Delsarte–Yudin bounds for 55 particles on the sphere S³ with the logarithmic repulsion −ln r

N = 55 classical particles lie on the unit sphere in ℝ⁴, and r is the chord between two. The energy E sums −ln r over all 1485 pairs, and E₀ is its minimum.

Bounds are rounded outwards (lower ones down, upper ones up). Gaps come from the printed bounds, and shares of the gap are rounded so that they add up.

With t = x·y = 1 − r²/2, a pair has f(t) = −½ ln(2 − 2t). The zonal polynomials of S³ are P₁ = t, P₂ = (4t² − 1)/3, P₃ = 2t³ − t, P₄ = (16t⁴ − 12t² + 1)/5, P₅ = (16t⁵ − 16t³ + 3t)/3, P₆ = (64t⁶ − 80t⁴ + 24t² − 1)/7, … By the addition theorem, each structure factor S_k = 1 + (2/55) Σ_pairs P_k(t) is a sum of squares. For h = Σ c_k P_k,
E = 1512.5 c₀ − 27.5 h(1) + Σ_pairs (f − h) + 27.5 Σ_(k≥1) c_k S_k,
so E₀ ≥ 1512.5 c₀ − 27.5 h(1) if h ≤ f and c₁, c₂, … ≥ 0.

Where should h touch f? The uniform moments are ⟨t^j⟩ = 0, 1/4, 0, 1/8, 0, 5/64, 0, 7/128, … If S₁ to S_m vanished, a particle's 54 partners would have Σ t^j = 55⟨t^j⟩ − 1 = −1, 51/4, −1, 47/8, −1, 211/64, −1, 257/128, … up to j = m. Rule m, the Gauss or Radau quadrature for these sums, puts w partners at each root t of a polynomial. As f's derivatives are nonnegative, its Hermite interpolant there is an h ≤ f. Each has c_k ≥ 0, and proves E₀ ≥ 27.5 Σ w f. The last column is the rule's own 1 + Σ w P_(m+1)(t), which no real configuration can make negative. All entries are calculated from the unrounded t and w.
m | polynomial | t (w) | f(t) | lower bound | S_(m+1)
1 | 54t + 1 | −0.019 (54) | −0.3557 | −529 | −17
2 | (t + 1)(212t − 47) | −1 (10.62), 0.222 (43.38) | −0.6931, −0.2213 | −466.4 | −18
3 | 200t² + 12t − 47 | −0.516 (26.36), 0.456 (27.64) | −0.5545, −0.04245 | −434.3 | −9.0
4 | (t + 1)(282t² − 70t − 47) | −1 (3.7), −0.303 (29.31), 0.551 (21) | −0.6931, −0.4787, 0.05358 | −425.38 | −9.1
5 | 82t³ + 12t² − 37t − 2 | −0.723 (12.68), −0.053 (26.13), 0.631 (15.18) | −0.6187, −0.3726, 0.1513 | −420.44 | −4.8
6 | (t + 1)(112t³ − 18t² − 42t + 3) | −1 (1.62), −0.574 (16.45), 0.070 (23.25), 0.664 (12.68) | −0.6931, −0.5734, −0.3102, 0.1994 | −418.990 | −3.7
7 | 80t⁴ + 32t³ − 48t² − 12t + 3 | −0.839 (5.99), −0.406 (16.91), 0.161 (19.87), 0.683 (11.24) | −0.6511, −0.5168, −0.2585, 0.2275 | −418.462 | 0
The rule for m = 8 is the same. Rule 7 has S₉ = 6.6, S₁₀ = 2.2, S₁₁ = −3.1, S₁₂ = 0.82, S₁₃ = 0.91.

For an explicit h of degree 5, round the nodes to −0.7, −0.7, −0.1, −0.1, 0.6, 0.6 (doubled where h is tangent). Calculated unrounded and shown to 5 decimals, f's divided differences are
order 0: −0.61189, −0.61189, −0.39423, −0.39423, 0.11157, 0.11157
order 1: 0.29412, 0.36277, 0.45455, 0.72257, 1.25
order 2: 0.11441, 0.15297, 0.3829, 0.75347
order 3: 0.06426, 0.17687, 0.52939
order 4: 0.08662, 0.27117
order 5: 0.14196
h = −0.61189 + 0.29412(t + 0.7) + 0.11441(t + 0.7)² + 0.06426(t + 0.7)²(t + 0.1) + 0.08662(t + 0.7)²(t + 0.1)² + 0.14196(t + 0.7)²(t + 0.1)²(t − 0.6)
= −0.34679 + 0.49564t + 0.22783t² + 0.1773t³ + 0.22858t⁴ + 0.14196t⁵
= −0.26126 + 0.62865 P₁ + 0.29945 P₂ + 0.15963 P₃ + 0.07143 P₄ + 0.02662 P₅.
Here f − h = (t + 0.7)²(t + 0.1)²(t − 0.6)² f⁽⁶⁾(ξ)/720 ≥ 0, h(1) = 0.92452 and E₀ ≥ −420.6.

Rule 7 violates S₁₁ ≥ 0. Linear programs go further, with h ≤ f proved in interval arithmetic.
degree | k > 7 held at S_k ≈ 0 | nearest shells t (w) with w ≥ 0.01, uncertified | lower bound | next S_k ≤ −0.002 (k ≤ 24) | seconds
11 | 11 | −0.257 (11.13), 0.191 (17.93), 0.686 (10.94) | −418.402 | S₁₂ = −1.4 | 0.06
12 | 11, 12 | −0.161 (8.66), 0.203 (16.76), 0.687 (10.88) | −418.395 | S₁₃ = −1.6 | 0.06
13 | 11, 12, 13 | 0.015 (10), 0.252 (11.91), 0.689 (10.65) | −418.362 | S₁₈ = −0.061 | 0.07
18 | 11, 12, 13, 18 | 0.011 (9.94), 0.251 (12.04), 0.689 (10.65) | −418.362 | S₂₁ = −0.058 | 0.08
24 | 11, 12, 13, 18, 21 | 0.014 (9.97), 0.252 (11.94), 0.689 (10.65) | −418.362 | – | 0.1

The best of 1000 numerical descents has, numerically, 29 kinds of site, with t from −0.964 to 0.749. Its verified energy gives −418.362 ≤ E₀ ≤ −418.207. Random positions average −371.25, so the correlation energy (the amount that the upper bound saves) is 46.96. Relative to the correlation energy, the gap is 236% at degree 1, 103% at 2, 34% at 3, 15% at 4, 4.8% at 5, 1.7% at 6, 0.54% at 7, 0.42% at 11, 0.40% at 12, 0.33% at 13, 0.33% at 18 and 0.33% at 24.

Of the remaining gap of 0.155, Σ (f − h) supplies 64.2% (all shares are uncertified, and from unrounded values). Here the trial's pairs are assigned to the relaxed optimum's nearest shell in t:
r | partners, relaxed | partners, trial | share of gap
0.789 | 10.6 | 11.02 | 47.3%
1.223 | 11.9 | 11.53 | 7.3%
1.404 | 9.97 | 10.22 | 0.5%
1.624 | 0.72 | 4.04 | under 0.1%
1.667 | 11.5 | 6.84 | 0.1%
1.803 | 5.23 | 6.11 | 0.5%
1.936 | 4.04 | 4.25 | 8.5%
The S_k supply 35.8%, with 2.2% from those that the next table leaves out. Forbidding P_k at degree 24 adds the last column to the relative gap. A 0 means zero within the solvers' tolerance.
k | c_k | relaxed S_k | trial S_k | share of gap | loss
1 | 0.643 | 0 | 0 | 0% | 953%
2 | 0.327 | 0 | 1.8×10⁻⁵ | 0.1% | 197%
5 | 0.0590 | 0 | 0.0042 | 4.4% | 13%
6 | 0.0252 | 0 | 0.0067 | 3.0% | 4.0%
7 | 0.00830 | 0 | 0.027 | 4.0% | 1.0%
8 | 0 | 1.1 | 1.7 | 0% | 0
9 | 0 | 4.7 | 3.8 | 0% | 0
10 | 0 | 1.5 | 0.98 | 0% | 0
11 | 0.00181 | 0 | 0.29 | 9.5% | 0.15%
12 | 0.000913 | 0 | 0.38 | 6.3% | 0.082%
13 | 0.000881 | 0 | 0.40 | 6.3% | 0.059%

No slack term can exceed the gap, so a ground state has every r ≥ 0.37 (by interval bounds on the last f − h; the trial's least is 0.708) and S₁ ≤ 0.155/(27.5c₁) ≤ 0.0088, or |Σx| ≤ 0.70.